A strict-correlation bound on the ground state of six electrons hopping on 7 sites of a face-centred cubic lattice

A finite lattice model has six spin-½ electrons, at most two per site. With coordinates in units of 1/√2, the sites are A (2,0,0), B (1,1,0), C (0,2,0), D (2,2,0), E (1,0,1), F (2,1,1), G (1,2,1). The softened Coulomb pair energy 300/√(r² + 4) is rounded to w = 134, 122, 113, 106 at squared distances r² = 1, 2, 3, 4. A pair on one site has w = 150. With n_i counting the particles on site i, the Hamiltonian is Ĥ = T + W, where W is the total repulsion and T hops with amplitude −t = −30 along the bonds AB, AE, AF, BC, BD, BE, BF, BG, CG, DF, DG, EF, FG. E₀ is its lowest eigenvalue.

Bounds are rounded outwards (lower ones down, upper ones up). Gaps come from the printed numbers.

The pair energies are
    A   B   C   D   E   F   G
A 150 134 106 122 134 134 113
B     150 134 134 134 134 134
C         150 122 113 113 134
D             150 113 134 134
E                 150 134 122
F                     150 134
G                         150

Upper bounds. Without hopping, the best configuration (list of occupied sites) is AACCDE, with repulsion 1819, so E₀ ≤ 1819. A trial vector from diagonalizing 1225 states of least |S_z| gives E₀ ≤ 1556.76, with ⟨n⟩ = A 0.94, B 0.37, C 1.66, D 1.08, E 0.77, F 0.58, G 0.60. Gaps are relative to the 262.24 that hopping gains.

Lower bounds. For any potential u, Ĥ = (T + Σ u_i n_i) + (W − Σ u_i n_i). The first part describes free fermions, and is at least the sum of its lowest filled levels, which are rounded down here. The second is classical, and is at least its minimum over the 357 configurations.
1. Take u = 0. The filled levels sum to −2·120.71 − 2·37.07 − 2·7.83 = −331.22. The classical minimum is 1819, at AACCDE. So E₀ ≥ 1487.78 (gap 26%).
2. Take the mean field of the trial occupations, Σ_{j≠i} w_ij ⟨n_j⟩ + 75⟨n_i⟩, rounded and shifted: u = (39, 144, 0, 55, 56, 97, 102). The filled levels sum to −2·42.57 − 2·3.53 + 2·34.18 = −23.84. The classical minimum is 2000 − 628 = 1372, at ABBFGG (tied with BBFFGG). So E₀ ≥ 1348.16 (gap 80%).
3. Maximize over u, which is Kohn–Sham theory with the strictly correlated functional, and round: u = (0, 68, 23, 37, 7, 40, 49). The filled levels sum to −2·85.40 − 2·15.71 + 2·21.30 = −159.62. The classical minimum is 1883 − 184 = 1699, at ABCDEG (tied with ABCDFG, ACCDEF, ACCDEG, ACCDFG, BCCDEF and BCDEFG). So E₀ ≥ 1539.38 (gap 6.6%).

Before u is rounded, mixtures of the free ground states and of the classical minima share one density, A 0.98, B 0.41, C 1.62, D 1.00, E 0.76, F 0.63, G 0.61 (uncertified; rounding makes them total 6.01). The determinant of the filled levels is itself a trial state, with energy at most 1558.7. The gap of 17.38 has two sources: the trial vector lies 1.60 above step 3's sum of levels and 15.78 above its classical minimum. Eight of the vector's likeliest configurations are
configuration | repulsion W | Σu | W − Σu above its minimum | probability
ACCDEF | 1829 | 130 | 0 | 0.061
ACCDEG | 1838 | 139 | 0 | 0.058
ACCDDE | 1830 | 127 | 4 | 0.057
AACCDG | 1840 | 132 | 9 | 0.031
AACCDF | 1840 | 123 | 18 | 0.030
ACCEFG | 1853 | 142 | 12 | 0.026
AACCDD | 1850 | 120 | 31 | 0.025
ABCCDE | 1871 | 158 | 14 | 0.024

Changing the hopping, with u optimized anew and each gap relative to that hopping's gain:
t | E₀ ≥, with u = 0 | E₀ ≥, best u | E₀ ≤ | gap
3 | 1785.8 | 1808.31 | 1812.18 | 57%
8 | 1730.6 | 1765.76 | 1779.19 | 34%
30 | 1487.7 | 1539.38 | 1556.76 | 6.6%
80 | 935.8 | 993.92 | 1013.54 | 2.4%
300 | −1492.8 | −1431.24 | −1410.11 | 0.65%